Three spinless fermions on a ring with a barrier

Three spinless fermions (ħ = m = 1) move in the continuum on a ring of circumference 6, with −3 ≤ x ≤ 3, in the potential v(x) = χ[−0.5, 0.5], where χ is 1 on its interval and 0 elsewhere. They have the Rydberg-dressed repulsion w(r) = 0.5/[1 + r⁶] along the chord r = (6/π)|sin(πΔx/6)|. E is the lowest level without flux. What does a flux Φ of half a quantum do?

Bounds, including those on w and one-particle levels, are rounded outwards (lower ones down, upper ones up). Tabulated gaps come from the printed numbers.

The lowest one-particle levels are:
Φ | orbital | free wavenumber | energy to first order in v | certified at least
0 | 1 | 0 | 0 + 0.167 | 0.092
0 | 2, 3 | ±(1/3)π | 0.548 + 0.167 ± 0.138 | 0.573, 0.847
0 | 4, 5 | ±(2/3)π | 2.193 + 0.167 ± 0.069 | 2.282, 2.469
½ | 1, 2 | ±(1/6)π | 0.137 + 0.167 ± 0.159 | 0.143, 0.371
½ | 3, 4 | ±(1/2)π | 1.234 + 0.167 ± 0.106 | 1.287, 1.539
Dropping w gives E ≥ 0.092 + 0.573 + 0.847 = 1.512, and w ≥ w(6/π) ≥ 0.010 for each of three pairs raises that to 1.542.

A preliminary trial state gives E ≤ 1.77. Bazley's inequality w ≥ P[P(w + c)⁻¹P]⁻¹P − c holds for any projection P and shift c > 0. If P keeps the orbital products with energy under the cutoff 1.77 + 3c, all others stay at or above 1.77, and a finite matrix gives the bound. Projected singly, the pairs in the orbitals (1,2,3), even or odd under exchange, would trade means for harmonic means:
pair | number | ⟨w⟩ | 1/⟨1/(w + 0.3)⟩ − 0.3
(1,2) odd | 1 | 0.194 − 0.135 ≈ 0.059 | 0.042
(1,3) odd | 1 | 0.174 − 0.103 ≈ 0.071 | 0.050
(2,3) odd | 1 | 0.172 − 0.039 ≈ 0.133 | 0.095
First order is about 1.512 + 0.059 + 0.071 + 0.133 ≈ 1.775. The cutoff 2.67 keeps one state and gives 1.704. The best trial state's main configurations in the first eight orbitals have these uncertified weights.
orbitals | energy | in that matrix's lowest state | in the best trial state
(1,2,3) | 0.092 + 0.573 + 0.847 = 1.512 | 1.0000 | 0.9980
(1,4,5) | 0.092 + 2.282 + 2.469 = 4.843 | left out | 0.0013
(1,3,4) | 0.092 + 0.847 + 2.282 = 3.221 | left out | 0.0004
all others | – | under 0.0005 | 0.0003

Rayleigh–Ritz gives upper bounds, and gaps are relative to w's effect, 0.257.
c | cutoff | states | lower | upper | gap | time
0.3 | 2.67 | 1 | 1.704 | 1.776 | 28% | 30 ms
0.5 | 3.27 | 4 | 1.723 | 1.776 | 21% | 30 ms
1.5 | 6.27 | 14 | 1.7647 | 1.7703 | 2.2% | 40 ms
3 | 10.77 | 37 | 1.76864 | 1.76899 | 0.14% | 30 ms
7 | 22.77 | 134 | 1.768847 | 1.768946 | 0.039% | 50 ms
15 | 46.77 | 448 | 1.768904 | 1.768928 | 0.0093% | 0.12 s
30 | 91.77 | 1327 | 1.768905 | 1.768927 | 0.0086% | 1.1 s
So 1.768905 ≤ E ≤ 1.768927. Even without w, the enclosures of the orbital energies would leave a gap of 2.0×10⁻⁵. The trial state has ⟨Σw⟩ ≈ 0.249 and largest natural occupations 1.000, 0.999, 0.999, 0.001.

The same method encloses the other state.
state | bound without w | main orbitals and weight | lower | upper | minus E
lowest level at Φ = ½ | 1.801 | (1,2,3), over 99% | 2.055206 | 2.055225 | [0.286279, 0.286320]
The flux raises the ground state by between 0.286279 and 0.286320.

Other repulsions give:
w | ground state at Φ = 0 | at Φ = ½ | shift
0.05/[1 + r⁶] | [1.53963, 1.53966] | [1.82861, 1.82863] | [0.28895, 0.28900]
0.125/[1 + r⁶] | [1.57862, 1.57865] | [1.86718, 1.86721] | [0.28853, 0.28859]
0.25/[1 + r⁶] | [1.64290, 1.64293] | [1.93073, 1.93076] | [0.28780, 0.28786]
0.75/[1 + r⁶] | [1.89170, 1.89173] | [2.17640, 2.17644] | [0.28467, 0.28474]